Closed-form bounds for a C₁₃H₁₃ radical with one hexagon in the Hubbard model

The molecule is C₁₃H₁₃, with the SMILES [CH2]c1cccc(C=C(C=C)C=C)c1. Its 13 carbons, numbered in that order, have one π orbital each, and the 13 bonds are 1–2–…–10, 11–12, 2–13, 6–13 and 8–11. The Hamiltonian is H = −t Σ hᵢⱼ + U Σ nᵢ↑nᵢ↓, where hᵢⱼ = Σσ (c†ᵢσ cⱼσ + h.c.) hops along a bond. Here t = 1 and U = 6, so energies are in units of t.

We bracket E₀, the lowest energy of this finite lattice model with 13 π electrons, from the bond graph and its spectrum. Working figures are rounded, while bounds come from interval arithmetic.

Bounds are rounded outwards (lower ones down, upper ones up), and working figures to the nearest. Gaps and percentages come from the printed bounds.

The graph is bipartite, with the seven atoms 1, 3, 5, 7, 9, 11 and 13 on one sublattice and six on the other, so by Lieb's theorem the ground state has spin 1/2. Its adjacency matrix A has one zero eigenvalue, and the others are ±x, where y = x² solves y⁶ − 13y⁵ + 62y⁴ − 136y³ + 142y² − 63y + 7 = 0. So x = 2.2421, 1.9230, 1.3630, 1.1207, 1 and 0.4017. Dropping the repulsion gives E₀ ≥ −2Σx ≥ −16.102.

Langer and Mattis's bound splits H − 19.5 by spin, into two copies of Tσ + 1.5Σsᵢ(nᵢσ − ½), where Tσ is one spin's hopping and sᵢ = 2nᵢ,−σ − 1 = ±1 is conserved. With s the diagonal matrix of those signs, each is at least −½tr√(A² + 2.25 − 1.5(As + sA)). Changing sign on one sublattice reverses only the last term, so by concavity it can be dropped:
E₀ ≥ 19.5 − tr√(A² + 2.25) ≈ 19.5 − 2(2.6976 + 2.4388 + 2.0268 + 1.8724 + 1.8028 + 1.5529) − 1.5 = −6.7826, and the certified bound is E₀ ≥ −6.783.

Counting closed walks avoids the eigenvalues. From tr A² = 26, Jensen's inequality gives E₀ ≥ 19.5 − 13√(2 + 2.25) ≥ −7.301. The graph has 13 bonds, 16 two-bond paths, 18 three-bond paths, three three-armed stars and one 6-cycle, so tr A⁴ = 2×13 + 4×16 = 90 and tr A⁶ = 2×13 + 12×16 + 6×18 + 12×3 + 12×1 = 374. The Gauss rule with these moments of y = x² has nodes at the roots of 247y² − 1261y + 812, 0.756 and 4.349, with weights 8.499 and 4.501. It can only overestimate √(y + 2.25), whose fourth derivative is negative, so E₀ ≥ −6.798, which recovers 97% of the 0.518 that Jensen lost.

For upper bounds, let the two spins fill the negative levels of −A with opposite staggered potentials ±Δ. At Δ = 2.7, with ω = √(x² + Δ²), each eigenvalue ±x contributes −x²/ω to the hopping energy and Δ/ω to the total staggered moment.

x | eigenvalues | ω | x²/ω | Δ/ω
2.2421 | 2 | 3.510 | 1.432 | 0.769
1.9230 | 2 | 3.315 | 1.116 | 0.814
1.3630 | 2 | 3.025 | 0.614 | 0.893
1.1207 | 2 | 2.923 | 0.430 | 0.924
1.0000 | 2 | 2.879 | 0.347 | 0.938
0.4017 | 2 | 2.730 | 0.059 | 0.989
0.0000 | 1 | 2.700 | 0.000 | 1.000

The hopping energy is −7.996, and the moment per atom is m = 0.8965. Each atom's double occupancy is (1 − mᵢ²)/4, and uneven moments only lower the total, so this spin-density wave's repulsion is at most 19.5(1 − m²) ≈ 3.828, and E₀ ≤ −4.167. A self-consistent unrestricted determinant reaches −4.189, with |n↑ − n↓| = 0.95 (1), 0.94 (10, 12), 0.90 (7), 0.89 (3, 4, 5, 9, 11, 13) and 0.84 (2, 6, 8) on the atoms in brackets.

A product of singlets puts the six-electron ground state on the hexagon {2, 3, 4, 5, 6, 13} (at most −2.6485) and the two-electron one on 7–8, 9–10 and 11–12 (3 − √13 = −0.6056 each), and leaves one electron on atom 1. The other four bonds average to zero, so E₀ ≤ −4.465.

With the product of singlets, −6.783 ≤ E₀ ≤ −4.465, a gap of 52% of that state's binding energy from separate atoms. Redoing the closed-form constructions at other U gives:

U | E₀ ≥ | ≤ spin-density wave | ≤ product of singlets | gap to the best of these
0.5 | −14.695 | −14.485 | −12.571 | 1.4%
1 | −13.467 | −12.885 | −11.285 | 4.5%
2 | −11.446 | −9.852 | −9.117 | 16%
4 | −8.614 | −5.977 | −6.153 | 40%
8 | −5.536 | −3.178 | −3.464 | 60%
16 | −3.094 | −1.615 | −1.798 | 72%